Certified correlations of the spin-½ Heisenberg zigzag ladder with unequal legs

Each cell n ∈ ℤ has spins aₙ and bₙ of length ½ (ħ = 1), and

H = Σₙ [−aₙ·bₙ − bₙ·aₙ₊₁ + 2 aₙ·aₙ₊₁ + 0.5 bₙ·bₙ₊₁].

Bound the mean of O = aₙ·aₙ₊₂, averaged over n, in every ground state, and then other correlations.

Bounds, including those on probabilities, are rounded outwards (lower ones down, upper ones up). Widths and probabilities come from the printed bounds.

The spectrum of O runs from −0.75 to 0.25. A matrix-product state of bond dimension χ = 48 has energy at most U = −1.1326 per cell. A ground state of H is a trial state for H + tΣₙO, so if that operator's energy is at least L(t), then t⟨O⟩ ≥ L(t) − U.

For t = 1, that operator is the sum of the translates of

K = −a₂·b₂ − b₁·a₂ + a₁·a₂ + a₂·a₃ + 0.5 b₁·b₂ + a₁·a₃.

The sectors of K begin at −1.125 for total spin ½, −1.125 for 3/2 and 0.375 for 5/2. So ⟨O⟩ ≥ (−1.125 + 1.1326)/1 ≥ 0.007.

Averaged over translations, any state's density matrix on the consecutive sites a₁, b₁, a₂, b₂, a₃, b₃, a₄, b₄, a₅, b₅ (written a₁…b₅) has equal marginals on its first and last eight spins. Minimizing the energy over all such matrices, at round values of t picked with hindsight from the optimization below, gives:

t | L(t) | ⟨O⟩
−10 | −3.591 | ≤ 0.246
−5 | −2.356 | ≤ 0.245
−2 | −1.633 | ≤ 0.251
0.5 | −1.092 | ≥ 0.081
1 | −1.034 | ≥ 0.098
2 | −1.362 | ≥ −0.115

With t optimized for each side, and shown rounded, the interval closes as follows. Each row rests on separate certificates, which are not printed. At infinite t, H drops out, which leaves a bound on O alone, such as an end of its spectrum. Widths are fractions of the operator's spectral range.

best cluster tried of each length, by L(0) | L(0) | best t (lower, upper) | ⟨O⟩ | width | time
a₁…a₃ | −1.37501 | 1.0, −∞ | 0.007 to 0.25 | 24% | 0.06 s
a₁…b₃ | −1.275 | 0.916, −∞ | 0.069 to 0.25 | 18% | 0.07 s
a₁…a₄ | −1.265 | 0.91, −∞ | 0.094 to 0.25 | 16% | 0.1 s
a₁…b₄ | −1.265 | 0.95, −∞ | 0.104 to 0.25 | 15% | 0.2 s
a₁…a₅ | −1.195 | 0.91, −6.7 | 0.108 to 0.247 | 14% | 0.4 s
a₁…b₅ | −1.188 | 0.92, −5.0 | 0.119 to 0.245 | 13% | 0.8 s

Without any U, a₁…b₅ allows −0.501 to 0.25; with U = −0.62499 (χ = 1), −0.360 to 0.25; with U = −1.006 (χ = 2), −0.017 to 0.25; with U = −1.092 (χ = 4), 0.075 to 0.25; with U = −1.121 (χ = 8), 0.106 to 0.247.

The same method bounds other means. The last two columns, from the density matrix that gives L(0) and from the trial state, are uncertified.

operator | spectral range | proved on a₁…b₅ | width | at L(0) | trial state
aₙ·bₙ | 1 | −0.144 to 0.157 | 30% | 0.020 | 0.015
bₙ·aₙ₊₁ | 1 | −0.143 to 0.156 | 30% | 0.017 | 0.030
aₙ·aₙ₊₁ | 1 | −0.468 to −0.417 | 5.1% | −0.460 | −0.435
bₙ·bₙ₊₁ | 1 | −0.468 to −0.327 | 14% | −0.460 | −0.434
aₙ·bₙ₊₁ | 1 | −0.240 to 0.140 | 38% | −0.030 | −0.034
bₙ·aₙ₊₂ | 1 | −0.240 to 0.139 | 38% | −0.026 | −0.053
aₙ·aₙ₊₂ | 1 | 0.119 to 0.245 | 13% | 0.202 | 0.175
bₙ·bₙ₊₂ | 1 | −0.080 to 0.25 | 33% | 0.201 | 0.171
aₙ·bₙ₊₂ | 1 | −0.199 to 0.174 | 37% | 0.010 | 0.022

These averages over n have consequences. The spins aₙ and aₙ₊₁ are entangled for at least some n, as −0.417 < −0.25, the limit for separable states, and form a singlet with mean probability 66.7 to 71.8%. The spins bₙ and bₙ₊₁ are entangled for at least some n, as −0.327 < −0.25, and form a singlet with mean probability 57.7 to 71.8%. The signs of ⟨aₙ·bₙ⟩, ⟨bₙ·aₙ₊₁⟩, ⟨aₙ·bₙ₊₁⟩, ⟨bₙ·aₙ₊₂⟩, ⟨bₙ·bₙ₊₂⟩ and ⟨aₙ·bₙ₊₂⟩ stay open.